Slicing a valley into transverse oscillators

A particle in two dimensions has H = −∇² + V with V = 4x² + 9x²y² (ħ²/2m = 1). E₀ is its lowest energy. Bound E₀ from below by solving for y at fixed x, and from above by a trial state.

Bounds are rounded outwards (lower ones down, upper ones up). Gaps and percentages come from the rounded numbers as printed.

At fixed x the y oscillator has energy at least 3|x|. So E₀ is at least the lowest level of a particle on the line, for which now V = 4x² + 3x on x > 0, reflected evenly. Its ground state is even, so work on x > 0. For real W(x), integrating ‖ψ′ + Wψ‖² by parts gives H = A†A + U, with A = d/dx + W and U = V + W′ − W² (W(0) = 0 leaves no boundary term). As A†A ≥ 0, E₀ ≥ inf U, and a number lies under U if the difference can be written with no negative term.

With W = ax, U = (4 − a²)x² + 3x + a, and inf U is largest near a = 2.00. For W = 2x,
  W′ = 2 and W² = 4x²
  U = 3x + 2
  U − 2 = 3x ≥ 0
so E₀ ≥ 2.

Upper bound, in the plane. Under ψ², let x and y be independent Gaussians with variances α and β, and means 0. The Gaussian has ⟨H⟩ = 1/(4α) + 1/(4β) + 4α + 9αβ, and α = 1/5 and β = 2/5 give E₀ ≤ 5/4 + 5/8 + 4/5 + 18/25 = 679/200 < 3.40.

So 2.00 ≤ E₀ ≤ 3.40, a gap of 42% of the zero-point energy. Numerically (uncertified) E₀ ≈ 3.298. On the same scale the lower bound misses it by 39%, and the upper by 3.1%. The problem on the line has its level near 3.116, so slicing causes 14% of the best lower bound's miss.